A waveguide of width 3 with two bulges

x | 0 | 6 | 8 | 9 | 12 | 14 | 18 | 21
ceiling | 3 | 7 | 8 | 8 | 5 | 4 | 8 | 4
floor | 0 | 1 | 2 | 3 | 1 | 1 | 2 | 1

Two hard walls run straight between these heights, and level beyond them. Bound the eigenvalues λₙ of −∇² below the continuum.

Bounds are rounded outwards (lower ones down, upper ones up), and all levels with the potential V are rounded down. Gaps and percentages come from the printed numbers, and those over 300% keep two significant digits.

The continuum's edge is π²/9 = 1.096623. A cross-section of width w costs at least V = π²/w², so the lowest level of −f″ + Vf is a lower bound. Trial states f(x) times the local transverse ground state instead see W = V + (π²(a² + ab + b²)/3 + (a − b)²/4)/w², where a and b are the floor's and ceiling's slopes. So every level of −f″ + Wf is an upper bound (Born–Huang).

x | w | a, b | Ww²
0 to 6 | 3 to 6 | 1/6, 2/3 | 43π²/36 + 1/16 = 11.85
6 to 8 | 6 | 1/2, 1/2 | 5π²/4 = 12.34
8 to 9 | 6 to 5 | 1, 0 | 4π²/3 + 1/4 = 13.41
9 to 12 | 5 to 4 | −2/3, −1 | 46π²/27 + 1/36 = 16.84
12 to 14 | 4 to 3 | 0, −1/2 | 13π²/12 + 1/16 = 10.75
14 to 18 | 3 to 6 | 1/4, 1 | 23π²/16 + 9/64 = 14.33
18 to 21 | 6 to 3 | −1/3, −4/3 | 16π²/9 + 1/4 = 17.80

At the energy edge − κ², the solution that decays on the left starts with f′/f = κ. By Sturm, a level lies lower exactly if f has a node or ends with f′/f < −κ. In unit steps, integrate with each step's least V at κ = 0.85, and with its largest W at κ = 0.75. The integration carries unrounded values.

to x | w there | least V | f′/f | largest W | f′/f
1 | 7/2 | 0.806 | 0.704 | 1.317 | 0.860
2 | 4 | 0.617 | 0.562 | 0.967 | 0.707
3 | 9/2 | 0.487 | 0.435 | 0.741 | 0.542
4 | 5 | 0.395 | 0.318 | 0.585 | 0.386
5 | 11/2 | 0.326 | 0.204 | 0.474 | 0.233
6 | 6 | 0.274 | 0.083 | 0.392 | 0.067
7 | 6 | 0.274 | −0.019 | 0.343 | −0.128
8 | 6 | 0.274 | −0.125 | 0.343 | −0.386
9 | 5 | 0.274 | −0.262 | 0.536 | −0.624
10 | 14/3 | 0.395 | −0.327 | 0.773 | −0.956
11 | 13/3 | 0.453 | −0.366 | 0.897 | −4.4
12 | 4 | 0.526 | −0.341 | 1.053 | node
13 | 7/2 | 0.617 | −0.170 | 0.878 | –
14 | 3 | 0.806 | 0.246 | 1.195 | –
15 | 15/4 | 0.702 | 0.443 | 1.592 | –
16 | 9/2 | 0.487 | 0.387 | 1.019 | –
17 | 21/4 | 0.358 | 0.267 | 0.708 | –
18 | 6 | 0.274 | 0.128 | 0.520 | –
19 | 5 | 0.274 | 0.022 | 0.712 | –
20 | 4 | 0.395 | 0.041 | 1.112 | –
21 | 3 | 0.617 | 0.256 | 1.977 | –

The first ends above −0.85 with no node, so no level is below 0.3741. The second has a node, so λ₁ ≤ 0.5342. These and finer steps give these levels, where with V only the first is a bound:

step | levels with V | with W
1 | 0.3763, 0.4765, 0.6007, 0.7923, 0.9154, 1.0751 | 0.5294, 0.8735, 0.9142
1/4 | 0.3923, 0.5227, 0.6336, 0.8456, 0.9746 | 0.5023, 0.8022, 0.8257, 1.0692
1/32 | 0.3976, 0.5385, 0.6439, 0.8611, 0.9945 | 0.4955, 0.7771, 0.8113, 1.0515

Cutting off a lead 1.5 widths down with a Robin wall of coefficient κ leaves a tail that costs at least its threshold minus κ². So λₙ is at least the smaller of that and the cut region's n-th level, which finite elements bound by Lehmann–Goerisch. The same functions, with tails that decay at the rate κ, give upper bounds. Binding is the edge minus the upper bound.

n | κ | lower | upper | binding/edge | gap/binding
1 | 0.7875 | 0.476313 | 0.476316 | 56.6% | 0.00048%
2 | 0.6453 | 0.680021 | 0.680028 | 38.0% | 0.0017%
3 | 0.599 | 0.737677 | 0.737681 | 32.7% | 0.0011%
4 | 0.3444 | 0.977974 | 0.977982 | 10.8% | 0.0067%
5 | 0.09316 | 1.087931 | 1.087938 | 0.79% | 0.081%

Neumann cuts at x = 0 and 21 leave level 6 at or above 1.202, so exactly five levels lie below the edge. Of the binding energies of the first five, in steps of 1/32, V gives 113%, 134%, 126%, 199% and 1200%, and W gives 97%, 77%, 79%, 38% and nothing.